Four spin-polarized fermions on Haldane's sphere at 2l = 7 with dipolar repulsion

N = 4 spin-polarized fermions share the 8 orbitals of one Landau level on a sphere, a finite shell with l = 7/2. That is one flux quantum above the value 2l = 2 N − 2 of the composite-fermion liquid ν = 1/2 state. With n_m the number of pairs of angular momentum 2l − m (m odd), and Haldane's pseudopotentials V_m as coefficients,
H = 3.0824 n₁ + 0.4878 n₃ + 0.2824 n₅ + 0.235 n₇.
These are the rounded values for 10/r³ in the n = 0 Landau level, with r the chord in magnetic lengths ℓ and radius √(7/2). There is no neutralizing background. Bound the ground-state energy E.

Bounds are rounded outwards (lower ones down, upper ones up), and the certificate's constant down. Gaps come from the printed numbers.

The 4 numbers n_m ≥ 0 sum to 6. Spread evenly over the pair states they give 9.880, the mean energy of all 70 states. The occupations 10001110 of the L_z orbitals give E ≤ 7.174. An unrestricted determinant (50 ms) gives E ≤ 6.923. The best vector in 8 occupation states (9 ms) gives E ≤ 5.788. Gaps to the best upper bound are given as shares of the 4.092 gained below that mean.

Minimizing ⟨H⟩ over mean n_m, under conditions that every state obeys, bounds E from below. The rank-k density multipole has the square G_k = 4 + 2 Σ R_k(m) n_m ≥ 0, where the 6j symbol in R_k(m) = 8(−1)^m{7/2 7/2 7−m; 7/2 7/2 k} makes it a polynomial in x = (7 − m)(8 − m)/31.5 − 1: R₁ = x, R₂ = (63 x² + 2 x − 21)/40.
With G₁ alone, the minimum 3.634 has n₁ = 3/11 and n₃ = 63/11, where R₁ ≈ 0.333, −0.365 and G₁ = 0. Dually, with rounded multipliers, every V_m ≥ 1.8440 + 3.7150 R₁, and Σ R_k n_m ≥ −2, so E ≥ 6·1.8440 − 2·3.7150 ≥ 3.634.
With G₁, …, G₅ alone, the minimum 4.357 has n₁ = 13/22, n₃ = 54/11 and n₅ = 0.5, where R₅ ≈ −0.124, −0.446, 0.524 and G₁ = G₅ = 0. Dually, again with rounded multipliers, every V_m ≥ 2.1853 + 3.1470 R₁ + 1.2306 R₅, so E ≥ 6·2.1853 − 2·4.3776 ≥ 4.356.
Each row gives the bound, and the multipole that its minimum violates most, both from unrounded n_m.
conditions | E ≥ | gap | worst multipole | time
G_k, k ≤ 1 | 3.634 | 53% | G₅ = −1.2 | <1 ms
G_k, k ≤ 2 | 3.634 | 53% | G₅ = −1.2 | <1 ms
G_k, k ≤ 3 | 3.634 | 53% | G₅ = −1.2 | <1 ms
G_k, k ≤ 4 | 3.634 | 53% | G₅ = −1.2 | <1 ms
G_k, k ≤ 5 | 4.357 | 35% | all ≥ 0 | <1 ms

A rounded certificate for the full linear program subtracts
1.574 G₁ + 0.615 G₅
from H, leaving the constant −8.7560 and pair energies ≥ 2.1850. So E ≥ 6·2.1850 − 8.7560 ≥ 4.354. The best trial state's excess of 1.434 over that sits, by unrounded values, in G₅ (58%) and G₁ (42%). The unrounded certificate, which isn't printed, proves the stronger 4.357.

For cubic O, O†O + OO† has no three-body part, so it constrains the n_m too. Its positivity for O = a†a†a† (T1: 6 blocks up to 1×1, 10 ms) gives 5.640 (gap 3.6%). Adding O = a†a†a (T2: 10 blocks up to 4×4, 30 ms) gives 5.772 (gap 0.39%). In all, 5.772 ≤ E ≤ 5.788, with the lower bound from the run with T2, whose own certificate isn't printed.

The mean n_m at each optimum, and the structure factor from all the unrounded n_m (uncertified):
m | x | spread evenly | linear program | + T1, T2 | best trial
1 | 0.33 | 2.79 | 0.59 | 1.18 | 1.18
3 | −0.37 | 1.93 | 4.91 | 3.83 | 3.82
5 | −0.81 | 1.07 | 0.50 | 0.99 | 1.00
7 | −1.00 | 0.21 | 0 | 0.00 | 0
G_k/4 for k = 1, …, 7, linear program: 0, 0.20, 1.91, 1.09, 0, 0.09, 0.71.
+ T1, T2: 0.09, 0.40, 1.51, 0.85, 0.33, 0.18, 0.63.
Best trial: 0.10, 0.40, 1.51, 0.85, 0.34, 0.18, 0.63.

Adding ⟨H⟩ ≤ 5.789 (just above the upper bound) and extremizing each quantity proves that every ground state has 1.17 ≤ ⟨n₁⟩ ≤ 1.19, 3.81 ≤ ⟨n₃⟩ ≤ 3.84, 6.00 ≤ ⟨G₃⟩ ≤ 6.05 and G₁ ≤ 0.397. As L(L + 1) = 15.75 G₁, its angular momentum is L ≤ 2, out of a possible 8.